32 particles with the Coulomb repulsion 1/r in a periodic 2D cell

32 identical classical particles lie in a periodic cell of area 32, which is a rhombus with cos γ = 1/4. They and their images interact by v(r) = 1/r, in a uniform neutralizing background. Enclose e₀, the least value of the energy per particle e.

Bounds, including those on the frustration, are rounded outwards (lower ones down, upper ones up) after allowing for numerical error, which can move even a round value. Gaps come from the printed bounds.

The edges are 5.749, 5.749, and the wave exp(2πik·x) with indices (n₁ n₂) has k² = q/61.968, where q = 2n₁² + 2n₂² − n₁n₂. Take Ewald's split v = s + w with s = erfc(√π r)/r, and let a hat denote the Fourier transform. Then e = b + ½ Σ s(r) + ½ Σ m ŵ(k). The first sum is over a particle's partners and images, averaged over particles, and the second over k ≠ 0, with m = |Σ exp(2πik·x)|²/1024. The constant is b = [−ŝ(0) − w(0)]/2 = −2. Both sums are nonnegative, so e₀ ≥ −2.0001.

A Bravais lattice fits if its reciprocal basis has integer indices with determinant ±32. The best found are:
basis | q | first three r (partners) | ½ Σ s | ½ Σ m ŵ | e, at most
(1 6) (5 −2) | 68, 68 | 1.048 (4), 1.136 (2), 1.76 (2) | 0.020383 | 0.020383 | −1.95923
(5 4) (3 −4) | 62, 62 | 1 (4), 1.392 (2), 1.437 (2) | 0.02490 | 0.02490 | −1.95020
(5 −1) (2 6) | 57, 68 | 0.959 (2), 1.048 (2), 1.35 (2) | 0.02582 | 0.02582 | −1.9483
(5 3) (4 −4) | 53, 80 | 0.925 (2), 1.136 (2), 1.225 (2) | 0.02774 | 0.02774 | −1.9445
None of 304 numerical descents beats the first.

Following Delsarte and Yudin, move a function g(x) = Σ g_k cos(2πk·x)/32 from the first sum to the second. Both stay nonnegative if g lies below s summed over images and g_k ≥ −ŵ(k), and the bound rises by [g₀ − g(0)]/2. Linear programs find g, and Taylor bounds on boxes prove the inequality. Gaps are relative to the 0.0408 between b and the upper bound. Unused waves have g_k = 0, so their ½ Σ m ŵ is dropped, which is listed for the best trial on the same scale. The relaxed (dual) optimum can give an unused wave an impossible m ≤ −0.002, and the first with k² < 5.5 is named.
q up to | waves | lower bound | gap | dropped | violated | seconds
20 | 36 | −1.9957 | 89% | 50% | m(3 −1) = −0.56 | 0.3
38 | 66 | −1.9830 | 58% | 50% | m(3 −3) = −0.16 | 0.3
68 | 114 | −1.9778 | 46% | 9.5% | m(6 4) = −0.062 | 0.5
138 | 230 | −1.96044 | 3.0% | under 0.1% | m(7 7) = −0.37 | 0.8
207 | 336 | −1.95998 | 1.8% | under 0.1% | m(7 −6) = −0.028 | 1.5
305 | 498 | −1.95995 | 1.8% | under 0.1% | m(13 3) = −0.087 | 2.2
So −1.95995 ≤ e₀ ≤ −1.95923.

Some waves of the best certificate, with m averaged over those related by symmetry (uncertified; 0 means zero within the solvers' tolerance):
indices | number | q | k | ŵ | ŵ + g_k | m, relaxed | m, trial
(1 0) | 4 | 2 | 0.180 | 3.63 | 3.66 | 0 | 0
(1 1) | 2 | 3 | 0.220 | 2.64 | 2.67 | 0 | 0
(1 −1) | 2 | 5 | 0.284 | 1.68 | 1.70 | 0 | 0
(4 −2) | 4 | 48 | 0.880 | 0.0311 | 0.0119 | 0 | 0
(4 4) | 2 | 48 | 0.880 | 0.0311 | 0.0113 | 0 | 0
(5 0) | 4 | 50 | 0.898 | 0.0271 | 0.00881 | 0 | 0
(5 3) | 4 | 53 | 0.925 | 0.0221 | 0.00532 | 0 | 0
(5 −1) | 4 | 57 | 0.959 | 0.0169 | 0.0022 | 0 | 0
(4 −3) | 4 | 62 | 1.000 | 0.0122 | 0 | 0.029 | 0
(5 4) | 4 | 62 | 1.000 | 0.0122 | 0 | 0.018 | 0
(5 −2) | 4 | 68 | 1.048 | 0.00825 | 0 | 0.27 | 0.50
(6 1) | 4 | 68 | 1.048 | 0.00825 | 0 | 0.10 | 0.50
(6 2) | 4 | 68 | 1.048 | 0.00825 | 0 | 0.17 | 0
(6 0) | 4 | 72 | 1.078 | 0.00640 | 0 | 0.24 | 0
(6 3) | 4 | 72 | 1.078 | 0.00640 | 0 | 0.22 | 0
(5 5) | 2 | 75 | 1.100 | 0.00529 | 0 | 0.35 | 0
(4 −4) | 2 | 80 | 1.136 | 0.00387 | 0 | 0.21 | 0
(6 −1) | 4 | 80 | 1.136 | 0.00387 | 0 | 0.073 | 0
(6 4) | 4 | 80 | 1.136 | 0.00387 | 0 | 0.067 | 0.50
(5 −3) | 4 | 83 | 1.157 | 0.00321 | 0 | 0.032 | 0
(11 2) | 4 | 228 | 1.918 | 7.94×10⁻⁷ | 3.1×10⁻⁵ | 0 | 0.50
Over all waves, and from unrounded values, the trial's ½ Σ (ŵ + g_k) m is 7% of the gap, with 4% from (11 2), and its pairs' s − g is the rest.

The infinite triangular crystal has e = −1.960516. This cell provably frustrates it, by between 0.00056 and 0.0013 per particle.